Density-matrix bounds for doublet TiF as its bond stretches, (9e, 9o)

The bond length is set to r = 1.5, 1.73, 2.1, 2.5, 2.9, 3.5 and 4.3 Å. At each point H is the Coulomb Hamiltonian of 9 electrons in the 9 natural orbitals of a ²A₂ CASSCF/def2-SVP solution, with 11 inner orbitals (7 a₁, 2 b₁, 2 b₂) kept full. This finite model is defined by its integrals in double precision, and its lower bounds say nothing about the continuum.

Orbitals at 1.73 Å (C2v labels; main atomic weights; outer means beyond the valence shells):
1 (a₁): σ on F; F 2p 85%
2 (b₁), 3 (b₂): F 2pπ
4 (a₁): σ on Ti; Ti 4s 70%, Ti 3d 27%
5 (a₂): Ti 3dδ
6 (a₁): σ on Ti; Ti 3d 56%, Ti 4s 16%, non-valence 19%
7 (b₁), 8 (b₂): outer F pπ
9 (a₁): outer F pσ

E(r) is H's lowest doublet eigenvalue, in millihartree (mEh) from −947.658 hartree. The correlation energy will mean its depth below Φ, the high-spin determinant of these orbitals with most weight in that state. How do the lower bounds hold up along this path, and what do they prove about its shape?

Energy bounds are rounded outwards (lower ones down, upper ones up). The gaps and percentages that follow come from the printed numbers.

⟨H⟩ is linear in the one- and two-electron density matrices (the moments), so its minimum under conditions that every state obeys is a lower bound, here certified in interval arithmetic. The minimizing moments are called the optimum. With annihilators a, occupations n = a†a and their total N, ⟨B†B⟩ ≥ 0 for any linear combination B of monomials aa (D), a†a† (Q) or a†a (G). For aaa (T1) or a†aa (T2), the three-electron terms cancel in ⟨B†B + BB†⟩ ≥ 0. T2′ is ⟨B†B + CC†⟩ ≥ 0, where C is of type a†aa and B adds single annihilators to it. The moments are averaged over the doublet (Ψ's below, too), and obey the sum rules ⟨S²⟩ = 3/4 and ⟨X(N − 9)⟩ = 0 for X = 1 or a†a.

Full CI gives the trial state Ψ (²A₂), which is numerically exact, so the gaps below are the lower bounds' own slack.
r | natural occupations | weight of Φ | correlation energy | E ≤
1.5 Å | 1.98 1.98 1.98 1.92 1.00 0.09 0.02 0.02 0.02 | 0.92 | 115 | −62.665
1.73 Å | 1.98 1.98 1.98 1.75 1.00 0.25 0.02 0.02 0.02 | 0.81 | 126 | −126.290
2.1 Å | 1.98 1.98 1.98 1.40 1.00 0.60 0.02 0.02 0.02 | 0.58 | 157 | −113.385
2.5 Å | 1.98 1.98 1.97 1.25 1.00 0.76 0.02 0.02 0.02 | 0.48 | 172 | −64.423
2.9 Å | 1.98 1.98 1.97 1.18 1.00 0.82 0.03 0.02 0.02 | 0.45 | 179 | −15.692
3.5 Å | 1.99 1.99 1.99 1.09 1.00 0.91 0.01 0.01 0.01 | 0.42 | 329 | 38.00
4.3 Å | 2.00 1.99 1.99 1.01 1.00 0.99 0.01 0.01 0.00 | 0.36 | 459 | 40.52
At 2.1 Å, 2.5 Å, 2.9 Å, 3.5 Å and 4.3 Å, Φ is a poor reference. It may lie well above the Hartree–Fock determinant, which would make the relative gaps there look smaller.

Lower bounds, with each gap as a share of the correlation energy:
r | DQ | DQG | DQG+T1 | DQG+T1+T2′
1.5 Å | −1087 (891%) | −71.02 (7.3%) | −65.88 (2.8%) | −63.017 (0.31%)
1.73 Å | −1530 (1114%) | −135.01 (6.9%) | −129.74 (2.7%) | −126.628 (0.27%)
2.1 Å | −1836 (1097%) | −120.87 (4.8%) | −116.62 (2.1%) | −113.719 (0.21%)
2.5 Å | −1953 (1098%) | −72.91 (4.9%) | −67.87 (2.0%) | −64.753 (0.19%)
2.9 Å | −2029 (1125%) | −27.19 (6.4%) | −19.83 (2.3%) | −16.144 (0.25%)
3.5 Å | −1745 (542%) | 11.5 (8.1%) | 27.09 (3.3%) | 34.65 (1.0%)
4.3 Å | −1851 (412%) | 16.6 (5.2%) | 28.01 (2.7%) | 35.10 (1.2%)
mean seconds | 0.3 | 0.6 | 1.5 | 9.6

Next is the DQG optimum, uncertified. An eigenvalue is the least value of a condition's mean square over B with coefficients of norm 1 (– if above −10⁻⁵). At 3.5 Å and 4.3 Å another doublet is so close that the optimum may resemble a mixture of states.
r | DQG gap | largest difference from Ψ's occupations | T1 eigenvalue | T2 eigenvalue | gap closed by T1
1.5 Å | 8.355 | 0.014 | −0.021 | −0.024 | 62%
1.73 Å | 8.72 | 0.0072 | −0.027 | −0.038 | 60%
2.1 Å | 7.485 | 0.013 | −0.011 | −0.015 | 57%
2.5 Å | 8.487 | 0.057 | −0.036 | −0.044 | 59%
2.9 Å | 11.498 | 0.060 | −0.034 | −0.049 | 64%
3.5 Å | 26.5 | 0.31 | −0.020 | −0.046 | 59%
4.3 Å | 23.92 | 0.40 | −0.016 | −0.042 | 48%

At 1.73 Å, Ψ has the leading weights |222210000⟩ 0.807, |222111000⟩ 0.081, |222012000⟩ 0.081 (digits are occupations of that point's natural orbitals, in order). The DQG optimum violates T1, for example on orbitals 5 [Ti 3dδ] and 6 [σ on Ti]. For B = a₆↑a₅↓a₅↑ (braces are anticommutators), {B†, B} = n₅↑n₅↓n₆↑ + (1−n₅↑)(1−n₅↓)(1−n₆↑) = 1 − n₅↑ − n₅↓ − n₆↑ + n₅↑n₅↓ + n₅↑n₆↑ + n₅↓n₆↑ has the rounded mean 0.000 in Ψ, but −0.011 in that optimum. Alone, this inequality gives E ≥ −134.74, closing 3.1% of the gap.

That optimum also violates T2, for example on orbitals 4 [σ on Ti] and 5 [Ti 3dδ]. For B = a†₄↓a₅↓a₅↑, {B†, B} = (1−n₄↓)n₅↑n₅↓ + n₄↓(1−n₅↑)(1−n₅↓) = n₄↓ − n₄↓n₅↑ − n₄↓n₅↓ + n₅↑n₅↓ has the rounded mean 0.000 in Ψ, but −0.006 in that optimum. Alone, this inequality gives E ≥ −134.93, closing 0.9% of the gap.

At 3.5 Å, where the DQG gap is largest in mEh, Ψ has the leading weights |222210000⟩ 0.416, |222012000⟩ 0.330, |222111000⟩ 0.235. The DQG optimum violates T1, for example on orbitals 1 [σ] and 5 [Ti 3dδ]. For B = a₅↓a₅↑a₁↑, {B†, B} = n₁↑n₅↑n₅↓ + (1−n₁↑)(1−n₅↑)(1−n₅↓) = 1 − n₁↑ − n₅↑ − n₅↓ + n₁↑n₅↑ + n₁↑n₅↓ + n₅↑n₅↓ has the rounded mean 0.000 in Ψ, but −0.013 in that optimum. Alone, this inequality gives E ≥ 11.8, closing 1.1% of the gap.

That optimum also violates T2, for example on orbitals 2, 3 [F 2pπ], 4 [σ] and 5 [Ti 3dδ]. Take B₁ = a†₄↓a₅↑a₄↑, B₂ = a†₂↓a₅↑a₂↑ and B₃ = a†₃↓a₅↑a₃↑.
rounded mean of | Ψ | DQG
{B₁†, B₁} = n₄↑(1−n₄↓)n₅↑ + (1−n₄↑)n₄↓(1−n₅↑) = n₄↓ − n₄↑n₄↓ + n₄↑n₅↑ − n₄↓n₅↑ | 0.045 | 0.228
{B₂†, B₂} = n₂↑(1−n₂↓)n₅↑ + (1−n₂↑)n₂↓(1−n₅↑) | 0.004 | 0.007
{B₃†, B₃} = n₃↑(1−n₃↓)n₅↑ + (1−n₃↑)n₃↓(1−n₅↑) | 0.004 | 0.007
{B₁†, B₂} = [n₅↑ + (1−n₅↑)]a†₂↓a†₄↑a₄↓a₂↑ = a†₂↓a†₄↑a₄↓a₂↑ | 0.000 | −0.054
{B₁†, B₃} = [n₅↑ + (1−n₅↑)]a†₃↓a†₄↑a₄↓a₃↑ = a†₃↓a†₄↑a₄↓a₃↑ | 0.000 | −0.054
{B₂†, B₃} = [n₅↑ + (1−n₅↑)]a†₂↑a†₃↓a₃↑a₂↓ = a†₂↑a†₃↓a₃↑a₂↓ | −0.001 | −0.001
For B = B₁ + 2B₂ + 2B₃, the last column gives ⟨B†B + BB†⟩ = 0.228 + 4×0.007 + 4×0.007 − 4×0.054 − 4×0.054 − 8×0.001 = −0.156, against 0.069 in Ψ. Alone, this 3×3 block gains next to nothing.

At 4.3 Å, Ψ has the leading weights |222210000⟩ 0.364, |222012000⟩ 0.353, |222111000⟩ 0.269. The DQG optimum violates T1, for example on orbitals 1 [Ti 4sσ] and 5 [Ti 3dδ]. For B = a₅↓a₅↑a₁↑, {B†, B} = n₁↑n₅↑n₅↓ + (1−n₁↑)(1−n₅↑)(1−n₅↓) = 1 − n₁↑ − n₅↑ − n₅↓ + n₁↑n₅↑ + n₁↑n₅↓ + n₅↑n₅↓ has the rounded mean 0.000 in Ψ, but −0.016 in that optimum. Alone, this inequality, the better of two tried, gives E ≥ 17.0, closing 1.7% of the gap.

One point's lower bound and another's upper bound enclose E(4.3 Å) − E(1.73 Å), which the trial energies put at 166.81.
conditions | at least | at most | width over that
DQG | 16.6 − (−126.290) = 142.89 | 40.52 − (−135.01) = 175.53 | 20%
DQG+T1 | 28.01 − (−126.290) = 154.3 | 40.52 − (−129.74) = 170.26 | 9.6%
DQG+T1+T2′ | 35.10 − (−126.290) = 161.39 | 40.52 − (−126.628) = 167.148 | 3.5%
DQG proves that 1.73 Å is the lowest of these points in this orbital space, whereas DQ cannot rule out 1.5 Å, 2.1 Å, 2.5 Å, 2.9 Å, 3.5 Å or 4.3 Å.